Sharing out the kinetic energy in Li₃H₂¹⁰⁺ as a piece of the triangular lattice

Nuclei 1–5, of charges 1, 3, 3, 3, 1, are fixed in the xy plane at (0,0), (1,1), (3,1), (5,1) and (6,0), with x in units of 0.3 and y in units of 0.3√3. An electron in ℝ³, at distances r₁, …, r₅ from them, has H = −½Δ − 1/r₁ − 3/r₂ − 3/r₃ − 3/r₄ − 1/r₅ in atomic units. How well do fragments of fewer than 5 nuclei bound its ground energy E from below?

Bounds are rounded outwards (lower ones down, upper ones up). Gaps, and the percentages of them closed, come from the printed bounds.

The point group C₂v makes the sites within {1,5} and {2,4} equivalent. The distances are
site | to 1 | to 2 | to 3 | to 4 | to 5
1 | 0 | 0.6 | 1.04 | 1.59 | 1.8
2 | 0.6 | 0 | 0.6 | 1.2 | 1.59
3 | 1.04 | 0.6 | 0 | 0.6 | 1.04

If H is an average of Hamiltonians with charges on fewer sites, E is at least the average of their ground energies, since H's ground state is a trial state for each of these fragments. If each fragment's weight is shared among its images under C₂v, it's enough to match the total charges 2 on {1,5}, 6 on {2,4} and 3 on {3}. Single atoms do best with charge 11 each and the weights 2/11, 6/11 and 3/11, which gives E ≥ −60.5. For more sites, a search with linear programs picks weights, and charges in steps of 0.5. Beyond pairs it skips some sets of sites, favouring the most spread out. Pairs are certified in spheroidal coordinates, larger fragments by Birman–Schwinger.

With nearest-neighbour pairs:
−½Δ − 5/r₁ − 6/r₂ (sites 0.6 apart) ≥ −27.14, weight 2/5
−½Δ − 6/r₂ − 5/r₃ (sites 0.6 apart) ≥ −27.14, weight 3/5
The charges add up: (2/5)(5) = 2 on {1,5}; (2/5)(6) + (3/5)(6) = 6 on {2,4}; (3/5)(5) = 3 on {3}. So E ≥ −(2/5)(27.14) − (3/5)(27.14) ≥ −27.14.

With all pairs:
−½Δ − 5.5/r₁ − 5.5/r₃ (sites 1.04 apart) ≥ −20.87, weight 4/11
−½Δ − 5/r₂ − 5.5/r₃ (sites 0.6 apart) ≥ −24.73, weight 2/23
−½Δ − 5.5/r₂ − 6/r₃ ≥ −28.43, weight 2/23
−½Δ − 5.5/r₂ − 5.5/r₄ (sites 1.2 apart) ≥ −19.94, weight 117/253
The charges add up: (4/11)(5.5) = 2 on {1,5}; (2/23)(5) + (2/23)(5.5) + (117/253)(11) = 6 on {2,4}; (4/11)(5.5) + (2/23)(5.5) + (2/23)(6) = 3 on {3}. So E ≥ −(4/11)(20.87) − (2/23)(24.73) − (2/23)(28.43) − (117/253)(19.94) ≥ −21.44.

With triples:
−½Δ − 2.5/r₁ − 3/r₂ − 4/r₄ (sites 0.6, 1.59, 1.2 apart) ≥ −12.59, weight 4/113
−½Δ − 4/r₁ − 3/r₃ − 3/r₄ (sites 1.04, 1.59, 0.6 apart) ≥ −13.87, weight 6/113
−½Δ − 4/r₁ − 3.5/r₃ − 4/r₅ (sites 1.04, 1.8, 1.04 apart) ≥ −14.64, weight 24/113
−½Δ − 4/r₂ − 3/r₃ − 4/r₄ (sites 0.6, 1.2, 0.6 apart) ≥ −18.56, weight 79/113
The charges add up: (4/113)(2.5) + (6/113)(4) + (24/113)(8) = 2 on {1,5}; (4/113)(7) + (6/113)(3) + (79/113)(8) = 6 on {2,4}; (6/113)(3) + (24/113)(3.5) + (79/113)(3) = 3 on {3}. So E ≥ −(4/113)(12.59) − (6/113)(13.87) − (24/113)(14.64) − (79/113)(18.56) ≥ −17.27.

With quadruples:
−½Δ − 2/r₁ − 2.5/r₂ − 3/r₃ − 3/r₄ (sites 0.6, 1.04, 1.59, 0.6, 1.2, 0.6 apart) ≥ −15.73, weight 1/2
−½Δ − 2/r₁ − 3/r₂ − 3/r₃ − 3.5/r₄ ≥ −17.62, weight 1/2
The charges add up: (1/2)(2) + (1/2)(2) = 2 on {1,5}; (1/2)(5.5) + (1/2)(6.5) = 6 on {2,4}; (1/2)(3) + (1/2)(3) = 3 on {3}. So E ≥ −(1/2)(15.73) − (1/2)(17.62) ≥ −16.68.

All 5 nuclei together, with 13 Sturmian shells each, give −16.629 ≤ E ≤ −16.593 in 1.9 s. Gaps are measured from −16.593.
fragments | site sets tried | lower | gap/(−E) | previous gap closed | added time
atoms | 3 | −60.5 | 265% | – | –
nearest-neighbour pairs | 2 | −27.14 | 64% | 76% | 0.5 s
all pairs | 6 | −21.44 | 29% | 54% | 0.7 s
triples | 5 | −17.27 | 4.1% | 86% | 34 s
quadruples | 3 | −16.68 | 0.52% | 87% | 22 s
About 21% of the last gap is slack in the fragments' own floors, judging by uncertified energies.

By weight, the chosen pairs are 1.04 apart, against 1.07 over all 10 pairs. Searching again without one pair and its equivalents takes −21.44 to −24.63 for {2,4}, −22.94 for {1,3} and −22.54 for {2,3}. The pair bound lets each fragment choose its own state, with these uncertified moments:
state | ⟨−½Δ⟩ | ⟨1/r⟩ at 1,5 | ⟨1/r⟩ at 2,4 | ⟨1/r⟩ at 3
{1,3}, charges 5.5, 5.5 | 13.7 | 3.14 | – | 3.14
{2,3}, charges 5, 5.5 | 13.4 | – | 2.84 | 4.36
{2,3}, charges 5.5, 6 | 15.7 | – | 2.87 | 4.73
{2,4}, charges 5.5, 5.5 | 14.2 | – | 3.10 | –
all 5 | 6.0 | 1.02 | 1.88 | 3.10
On average they pay 14.1 of kinetic energy for 35.5 of attraction, where the real state pays 6.0 for 22.6.